The head of the 1 ← 0 band of ³⁴S³⁷Cl⁺

For the ³Σ⁻ state of ³⁴S³⁷Cl⁺, with electron spin ignored, let ρ = r/(1.891 Å) > 0 be the scaled bond length and z = 1 − 1/ρ. At rotational quantum number J, in cm⁻¹,

H_J = 0.2663(−d²/dρ² + J(J + 1)/ρ²) + V, V = 414400z² − 528000z³ − 461000z⁴ − 1247000z⁵ + 21000000z⁶.

The constant B = 0.2663 belongs to the reduced mass 17.702 u. V was fitted to CCSD(T)/def2-TZVPP energies from 1.70 to 2.19 Å (rms error 3 cm⁻¹ about its unrounded minimum) and made to keep a single well outside that range; the rounded numbers define H_J.

Its eigenvalues are E(v, J), v = 0, 1, …. The R branch has lines R(J) = E(1, J + 1) − E(0, J). Find a J at which they stop rising and turn back, and prove it. All claims are about this model, not about experiment.

Bounds, including derived ones, are rounded outwards (lower ones down, upper ones up). Widths come from the rounded bounds, not all of which are printed.

An uncertified grid solution has rotational constants B₀ = 0.265568 and B₁ = 0.264095. With m = J + 1 the lines are then near 658.32 + 0.529663m − 0.001473m², highest at J ≈ 178.8. The centrifugal term −4Dm³, with D = 0.2663²/414400 = 1.71×10⁻⁷, moves this to 160.6, and the grid's own lines peak at J = 156. A proof needs opposite signs for

R(156) − R(155) = E(1, 157) − E(1, 156) − E(0, 156) + E(0, 155),
R(157) − R(156) = E(1, 158) − E(1, 157) − E(0, 157) + E(0, 156).

Upper bounds alone decide neither. Sharp lower bounds up to v = 1 need a rough one on v = 2. Sturm's theorem gives V ≥ 301000(z + 0.004)² − 19 on z < 1. This Kratzer potential has the exact levels 301000·1.004²·(1 − g/n²) − 19, with g = 301000/0.2663 = 1130304.17 and n = v + ½ + √(g + (J + ½)²). Hence E(2, 155) ≥ 7713.4 (n = 1076.969366), E(2, 156) ≥ 7793.1 (n = 1077.114544), E(2, 157) ≥ 7873.2 (n = 1077.260633) and E(2, 158) ≥ 7953.9 (n = 1077.407632).

At J = 157, the 2 functions ρ^(1213.7 + k) exp(−1190ρ), k = 0, 1, have Ritz values θ = 6812.98, 7434.29, rounded up. The residuals (H − θᵢ)φᵢ of the Ritz vectors have the Gram matrix

G ≈ [120.2, −12.17; −12.17, 464.9].

The distances to 7873.2 are d = 1060, 438.9. Lehmann's lower bounds are the eigenvalues of the matrix form of Temple's formula,

θᵢδᵢⱼ − Gᵢⱼ/√(dᵢdⱼ) ≈ [6812.86, 0.02; 0.02, 7433.23],

namely E(0, 157) ≥ 6812.86 and E(1, 157) ≥ 7433.22.

The table's first two rows take their upper bounds from ρ^1213.7 to ρ^1214.7, times exp(−1190ρ), and each later row adds one power at either end. Widths of enclosures are relative to 2B = 0.5326, the spacing of lines near the band's origin. Bounds that are not printed are kept to 7 decimals. Lehmann's times leave out optimizing the Kratzer potential and the exponents.

lower bounds | width of E(0, 157) | width of E(1, 157) | R(156) − R(155) | R(157) − R(156) | time
Kratzer | 7520% | 20700% | [−151, 151] | [−151, 151] | 200 ms
Lehmann, 2 functions | 23% | 201% | [−1.3, 1.2] | [−1.2, 1.3] | 20 ms
Lehmann, 4 functions | 0.12% | 198% | [−1.1, 1.1] | [−1.1, 1.1] | 30 ms
Lehmann, 6 functions | 0.011% | 0.18% | [−0.0007, 0.0015] | [−0.0047, −0.0025] | 30 ms
Lehmann, 8 functions | 3.8×10⁻⁵% | 0.0050% | [0.000357, 0.000407] | [−0.003610, −0.003549] | 30 ms
Lehmann, 10 functions | 1.9×10⁻⁵% | 0.00013% | [0.0003831, 0.0003846] | [−0.0035783, −0.0035767] | 40 ms

Both signs are first decided with 8 functions. The last row gives

J | E(0, J) | E(1, J + 1) | R(J)
155 | [6651.9678317, 6651.9678318] | [7353.8005919, 7353.8005925] | [701.8327601, 701.8327608]
156 | [6732.1979697, 6732.1979698] | [7434.0311137, 7434.0311144] | [701.8331439, 701.8331447]
157 | [6812.9080907, 6812.9080908] | [7514.7376572, 7514.7376579] | [701.8295664, 701.8295672]

So the R branch of ³⁴S³⁷Cl⁺ turns back at J = 156, about 43.5 cm⁻¹ above the band's origin. The rigid estimate 178.8 is 23 lines too late, and the corrected one, 160.6, is 5 lines too late.

Gaps and ratios use the printed bounds unless stated. Intermediate decimals and uncertified values are each rounded from full precision.